A sum of squares for the XY model in a field on two triangles that share a side

Each site has a spin ½ with Pauli matrices X, Y, Z, and a string is a product of these. Enclose the lowest eigenvalue E₀ of
  (a) H = −2X₁X₂ − 2X₁X₃ − 2X₂X₃ − 2X₂X₄ − 2X₃X₄ − 2Y₁Y₂ − 2Y₁Y₃ − 2Y₂Y₃ − 2Y₂Y₄ − 2Y₃Y₄ − 5Z₁ − 5Z₂ − 5Z₃ − 5Z₄
  (b) H = −X₁X₂ − X₁X₃ − X₂X₃ − X₂X₄ − X₃X₄ − Y₁Y₂ − Y₁Y₃ − Y₂Y₃ − Y₂Y₄ − Y₃Y₄ − 2Z₁ − 2Z₂ − 2Z₃ − 2Z₄

(a) Giving each term its own lowest eigenvalue, E₀ ≥ −40. The aim is to write the energy as a constant plus squares A†A, whose means cannot be negative. H is unchanged by the site permutations (1 4) and (2 3). Average the ground state over the group that these generate, and write ≃ between operators that then have equal means. Then H ≃ −8X₁X₂ − 2X₂X₃ − 8Y₁Y₂ − 2Y₂Y₃ − 10Z₁ − 10Z₂. In A†A, two strings with real coefficients leave a cross term only if they commute, and a relative factor i reverses that. Take
  A₁ = 1 − X₂X₃ − Z₃ − iY₂X₃
    A₁†A₁ = 4 − 2X₂X₃ − 2Z₃ − 2Z₂ − 2Y₂Y₃ ≃ 4 − 2X₂X₃ − 4Z₂ − 2Y₂Y₃
  A₂ = 4Y₁ − 5Y₂ − 4Y₁Z₂ + 5Z₁Y₂
    A₂² = 82 − 40Y₁Y₂ − 32Z₂ − 50Z₁ − 40X₁X₂
Let W = 9A₁†A₁ + 2A₂², and compare it with the energy term by term:
operator | coefficient in W | in 10H
X₁X₂ | 2·(−40) = −80 | −80
X₂X₃ | 9·(−2) = −18 | −20
Y₁Y₂ | 2·(−40) = −80 | −80
Y₂Y₃ | 9·(−2) = −18 | −20
Z₁ | 2·(−50) = −100 | −100
Z₂ | 9·(−4) + 2·(−32) = −100 | −100
1 | 9·4 + 2·82 = 200 | 0
So 10H ≃ W − 200 − 2X₂X₃ − 2Y₂Y₃. As ⟨W⟩ ≥ 0 and no string's mean exceeds 1 in size, E₀ ≥ (−200 − 2 − 2)/10 = −102/5 = −20.4.

For an upper bound, take the state with Z₁ = Z₂ = Z₃ = Z₄ = 1. Only products of the fixed strings have nonzero means, so ⟨X₁X₂⟩ = ⟨X₁X₃⟩ = ⟨X₂X₃⟩ = ⟨X₂X₄⟩ = ⟨X₃X₄⟩ = ⟨Y₁Y₂⟩ = ⟨Y₁Y₃⟩ = ⟨Y₂Y₃⟩ = ⟨Y₂Y₄⟩ = ⟨Y₃Y₄⟩ = 0. This gives ⟨H⟩ = −5 − 5 − 5 − 5 = −20.

Hence −20.4 ≤ E₀ ≤ −20, a gap of 2.0% of the trial energy's depth below the spectrum's mean (at 0). Numerically (uncertified) E₀ ≈ −20.2462, so the upper bound has 62% of the slack. Of the unrounded lower bound's slack in the ground state, in shares rounded to add up, the squares in turn hold 0%, 1%, and the leftover terms 99%.

(b) Term by term, E₀ ≥ −18. Average as before. Then H ≃ −4X₁X₂ − X₂X₃ − 4Y₁Y₂ − Y₂Y₃ − 4Z₁ − 4Z₂. Take
  A₁ = 6Y₂X₃ − 2Y₂X₄ − 4X₃Y₄ + Z₁X₂Y₃ + 2Y₂Z₃X₄ − 6Y₂X₃Z₄ + 4Z₂X₃Y₄
    A₁² = 113 − 24X₃X₄ − 48Y₂Y₄ + 12Z₁Z₂Z₃ − 72Z₄ − 8Z₃ + 16X₂X₃Z₄ + 16Y₂Y₃Z₄ − 32Z₂ − 4Z₁Z₂X₃X₄ − 12Z₁Z₂Z₃Z₄ − 8Z₁Y₂Z₃Y₄ − 24Y₃Y₄ − 48X₂X₄ ≃ 113 − 72X₁X₂ − 72Y₁Y₂ + 12Z₁Z₂Z₃ − 72Z₁ − 40Z₂ + 16Z₁X₂X₃ + 16Z₁Y₂Y₃ − 4Z₁Z₂X₃X₄ − 12Z₁Z₂Z₃Z₄ − 8Y₁Y₂Z₃Z₄
  A₂ = 10 − X₂X₃ − 5X₃X₄ − Y₂Y₃ − 5Y₃Y₄ − 6Z₃ − 5Z₄ − 2iZ₁Y₂X₃ + 2iZ₁X₂Y₃ + iZ₂Y₃X₄ − iX₂Z₃Y₄ + Z₁Z₂ − Z₁Z₃
    A₂†A₂ = 225 − 38X₂X₃ − 100X₃X₄ − 28Y₂Y₃ − 98Y₃Y₄ − 120Z₃ − 100Z₄ + 12Z₁Z₂ − 12Z₁Z₃ + 12X₂X₄ − 2Z₂Z₃ + 10X₂X₃Z₄ + 10Z₃Z₄ + 24Z₁X₂Z₃X₄ − 12Z₁Z₂X₃X₄ + 10Y₂Y₄ + 10Y₂Y₃Z₄ + 22Z₁Y₂Z₃Y₄ − 10Z₂Z₄ − 14Z₁Z₂Y₃Y₄ − 24Z₁Y₂Y₃ − 24Z₁X₂X₃ − 12Z₂X₃X₄ − 12Z₁Z₂Z₃ + 12Z₁ + 10Z₂Y₃Y₄ + 10X₂Z₃X₄ − 10Z₁Z₂Z₄ + 10Z₁Z₃Z₄ ≃ 225 − 38X₂X₃ − 88X₁X₂ − 28Y₂Y₃ − 88Y₁Y₂ − 120Z₂ − 88Z₁ − 2Z₂Z₃ − 14Z₁X₂X₃ + 12Z₁Z₂X₃X₄ − 14Z₁Y₂Y₃ + 8Y₁Y₂Z₃Z₄ − 2X₁Z₂X₃ − 12Z₁Z₂Z₃ + 10Y₁Y₂Z₃
Let W = A₁² + A₂†A₂:
operator | in W | in 40H
X₁X₂ | −72 − 88 = −160 | −160
X₂X₃ | −38 | −40
Y₁Y₂ | −72 − 88 = −160 | −160
Y₂Y₃ | −28 | −40
Z₁ | −72 − 88 = −160 | −160
Z₂ | −40 − 120 = −160 | −160
Z₁Z₂Z₃ | 12 − 12 = 0 | 0
Z₁X₂X₃ | 16 − 14 = 2 | 0
Z₁Y₂Y₃ | 16 − 14 = 2 | 0
Z₁Z₂X₃X₄ | −4 + 12 = 8 | 0
Z₁Z₂Z₃Z₄ | −12 | 0
Y₁Y₂Z₃Z₄ | −8 + 8 = 0 | 0
Z₂Z₃ | −2 | 0
X₁Z₂X₃ | −2 | 0
Y₁Y₂Z₃ | 10 | 0
1 | 113 + 225 = 338 | 0
So 40H ≃ W − 338 − 2X₂X₃ − 12Y₂Y₃ − 2Z₁X₂X₃ − 2Z₁Y₂Y₃ − 8Z₁Z₂X₃X₄ + 12Z₁Z₂Z₃Z₄ + 2Z₂Z₃ + 2X₁Z₂X₃ − 10Y₁Y₂Z₃. Thus E₀ ≥ (−338 − 2 − 12 − 2 − 2 − 8 − 12 − 2 − 2 − 10)/40 = −39/4 = −9.75.

For an upper bound, take these blocks side by side (unnormalized, with Z = 1 on ↑):
  7|↑↑↑⟩ − 4|↑↑↓⟩ − 4|↑↓↑⟩ + |↑↓↓⟩ − 4|↓↑↑⟩ + |↓↑↓⟩ + |↓↓↑⟩ on sites 1, 2 and 3, with ⟨Z₁⟩ = ⟨Z₂⟩ = ⟨Z₃⟩ = 16/25, ⟨X₂⟩ = ⟨X₃⟩ = −18/25, ⟨Y₂⟩ = ⟨Y₃⟩ = 0, ⟨X₁X₂⟩ = ⟨X₁X₃⟩ = ⟨X₂X₃⟩ = 12/25, ⟨Y₁Y₂⟩ = ⟨Y₁Y₃⟩ = ⟨Y₂Y₃⟩ = 1/5
  3|↑⟩ − |↓⟩ on site 4, with ⟨X₄⟩ = −3/5, ⟨Y₄⟩ = 0, ⟨Z₄⟩ = 4/5
A term's mean is the product of its parts' means in the blocks. This gives ⟨H⟩ = −12/25 − 12/25 − 12/25 − (−18/25)·(−3/5) − (−18/25)·(−3/5) − 1/5 − 1/5 − 1/5 − 2·(16/25) − 2·(16/25) − 2·(16/25) − 2·(4/5) = −8.344.

Hence −9.75 ≤ E₀ ≤ −8.344, a gap of 17% of the trial energy's depth below the spectrum's mean (at 0). Numerically E₀ ≈ −9.1231, so the upper bound has 55% of the slack. The squares hold 7%, 11%, and the leftover terms 82%.